Error bounds on the C1–C2 π bond order in 2-aminophenol

2-Aminophenol, C₆H₇NO, is the planar ring C(OH)–C(NH₂)–CH–CH–CH–CH, numbered 1 to 6 in that order, with O7 on C1 and N8 on C2. The ring atoms lie on a circle in the yz plane, with z pointing from its centre to C1 and numbers increasing from +z towards +y, and outside bonds are radial (120° angles within substituents, O–H turned towards the next ring atom). It has C1–C2 = 1.43, C2–C3 = 1.40, C3–C4 = 1.40, C4–C5 = 1.40, C5–C6 = 1.40, C6–C1 = 1.39, C1–O7 = 1.36, C2–N8 = 1.39, O–H = 0.97, N–H = 1.01 and C–H = 1.09 Å. Ĥ is the Coulomb Hamiltonian of 10 π electrons (48 more are frozen) in 8 orbitals: π₁² π₂² π₃² π₄² π₅² of Hartree–Fock (RHF) in cc-pVDZ, and the 3 virtual π combinations closest to the STO-3G space. Its rounded integrals define a finite-basis problem, not the continuum one. Energies are in mEh, with totals counted from E(RHF) = −360.604 Eh. The Fock levels are π₁ −589 (55% on O7), π₂ −505 (35% on N8), π₃ −439 (32% on N8), π₄ −318 (31% each on C3 and C6), π₅ −273 (22% on C5), π₆ 251 (28% each on C3 and C6), π₇ 260 (32% on C2) and π₈ 476 (17% each on C1 and C2). Percentages are uncertified weights of orbitals on atoms and, below, of vectors in excitations i → a of the RHF determinant (only the largest are listed).

ψ is the lowest of 1176 ¹A′ states (in Cs), and A is the C1–C2 π bond order, ½(u†v + v†u) summed over spin, for their atomic p_x orbitals u and v. Operators are projected on these states. Atomic orbitals are the valence STO-3G functions, projected on the active orbitals and Löwdin-orthogonalized. Enclose ⟨A⟩ in ψ from the means E, a and standard deviations σ, Δ of Ĥ, A in trial states φ: Ritz vectors in the Hartree–Fock determinant's Krylov spaces. A sharp floor under the second level may be used. Bounds are rounded outwards. Widths are taken from the printed bounds; other table entries, intermediate steps and diagnostics use unrounded values.

As an exception, ratios quoted in the text come from the printed numbers. Bounds on sin θ are rounded up, and the worst-case cos θ down.

The one-electron matrix of A has the rounded eigenvalues −0.5, 0 (×6), 0.5. Filling the unrounded ones from either end with 5 pairs gives A₋ = −1 ≤ A ≤ A₊ = 1. Shell by shell, RHF gives 2×0.1396 (π₁) + 2×0.0105 (π₂) − 2×0.0104 (π₃) − 2×0.0301 (π₄) + 2×0.1798 (π₅) ≈ 0.579. The determinant's Δ² = 2×0.127² (π₅ → π₆) + 2×0.105² (π₄ → π₇) + 2×0.104² (π₂ → π₆) + 2×0.101² (π₁ → π₆) + 2×0.0872² (π₂ → π₈) + 2×0.0853² (π₄ → π₈) + … ≈ 0.408², and its σ² = 228² is 15% π₄ π₅ → π₆ π₇, 11% π₄² → π₆² and 8.6% π₅² → π₇². The second ¹A′ level (45% π₅ → π₆), rounded down, is β = 171. A verified Cholesky factorization of Ĥ − β plus a rank-one term proves that only ψ lies below it (this step needs the whole matrix, and is not timed below).

Write ψ = φ cos θ + χ sin θ, with χ ⊥ φ. Any admixture of levels above β adds to the spread of φ's energy, so (Temple, Eckart) tan θ ≤ σ/(β − E), which for Krylov 2 is 97.72/(171 + 55.6): at worst, sin θ = 0.3960 and cos θ = 0.9182. If B ⪰ 0 has mean b in φ, Cauchy–Schwarz gives ⟨B⟩ ≥ ⟨ψ|B|φ⟩²/b ≥ (b cos θ − Δ sin θ)²/b for a positive bracket (Weinhold). Here a = 0.558 and Δ = 0.4435. For B = A + 1 the bracket is 1.558×0.9182 − 0.4435×0.3960 = 1.255, so ⟨A⟩ ≥ −1 + 1.255²/1.558 ≈ 0.01. For B = 1 − A the bracket is 0.442×0.9182 − 0.4435×0.3960 = 0.230, so ⟨A⟩ ≤ 1 − 0.230²/0.442 ≈ 0.89.

The same steps for each trial state, with the milliseconds taken to find it, give:
φ | dimension | ms | E | σ | a | Δ | sin θ ≤ | lower | upper
RHF | 1 | <0.1 | 0.0 | 228 | 0.579 | 0.408 | 0.801 | −0.76 | A₊
Krylov 2 | 2 | 1 | −55.6 | 97.7 | 0.558 | 0.443 | 0.396 | 0.01 | 0.89
Krylov 4 | 4 | 3 | −65.4 | 25.6 | 0.547 | 0.470 | 0.108 | 0.43 | 0.65
Krylov 6 | 6 | 4 | −65.9 | 5.88 | 0.546 | 0.472 | 0.0249 | 0.522 | 0.570
Krylov 8 | 8 | 5 | −65.9 | 2.29 | 0.546 | 0.473 | 0.00969 | 0.536 | 0.556
Krylov 12 | 12 | 7 | −65.9 | 0.376 | 0.5459 | 0.473 | 0.00159 | 0.5443 | 0.5474
Krylov 16 | 16 | 9 | −65.9 | 0.0404 | 0.54592 | 0.473 | 0.000171 | 0.54576 | 0.54609

The RHF value, 0.578722, is first excluded by Krylov 6, and Krylov 16 proves that correlation in this space lowers ⟨A⟩ by 0.03263 to 0.03297. The width at Krylov 16 is 1.0% of 0.0328, the distance from RHF's 0.5787 to the uncertified true 0.5459.

Diagonalization (uncertified) gives E₀ = −65.91 and ⟨A⟩ = 0.545927, and locates the slack. For some of the trial states, the table compares the bound on sin θ that an exact E₀ would allow with the true value, and then shows what the error χ is made of and how much it changes ⟨A⟩:
φ | E − E₀ | Eckart's √((E − E₀)/(β − E₀)) | true sin θ | χ | unsigned cosine of χ and (A − a)φ | linear term, sin 2θ ⟨χ, Aφ⟩ | ⟨A⟩ − a
Krylov 2 | 10 | 0.21 | 0.12 | 79% doubles | 0.061 | −0.0066 | −0.012
Krylov 4 | 0.48 | 0.046 | 0.024 | 71% doubles | 0.056 | −0.0013 | −0.0015
Krylov 6 | 0.027 | 0.011 | 0.0066 | 58% singles | 0.059 | −0.00036 | −0.00037
Krylov 8 | 0.0047 | 0.0045 | 0.0030 | 80% singles | 0.014 | −4.0×10⁻⁵ | −4.2×10⁻⁵
Krylov 12 | 9.1×10⁻⁵ | 0.00063 | 0.00035 | 49% singles | 0.11 | 3.8×10⁻⁵ | 3.8×10⁻⁵

At Krylov 4, the bound on sin θ is 4.5 times the truth: it allows for an error only 237 above E₀, while the root-mean-square excitation is 1070. For Krylov 4, (A − a)φ is 77% singles and χ mainly doubles, and taking the two as parallel overstates the linear term 18-fold.

With Krylov 16's sin θ ≤ 0.000171, the same quantity at some other places is bounded too:
place | range | RHF | a | Δ | lower | upper
C2–C3 | [−1, 1] | 0.6454 | 0.61558 | 0.458 | 0.61542 | 0.61574
C3–C4 | [−1, 1] | 0.6526 | 0.61612 | 0.464 | 0.61596 | 0.61629
C4–C5 | [−1, 1] | 0.6782 | 0.64172 | 0.460 | 0.64156 | 0.64189
C5–C6 | [−1, 1] | 0.6425 | 0.60751 | 0.467 | 0.60734 | 0.60767
C6–C1 | [−1, 1] | 0.6686 | 0.63378 | 0.456 | 0.63362 | 0.63394
C1–O7 | [−1, 1] | 0.2805 | 0.27967 | 0.457 | 0.27951 | 0.27983
C2–N8 | [−1, 1] | 0.3488 | 0.34174 | 0.455 | 0.34158 | 0.34190

This proves the order C1–O7 < C2–N8 < C1–C2 < C5–C6 < C2–C3 < C3–C4 < C6–C1 < C4–C5.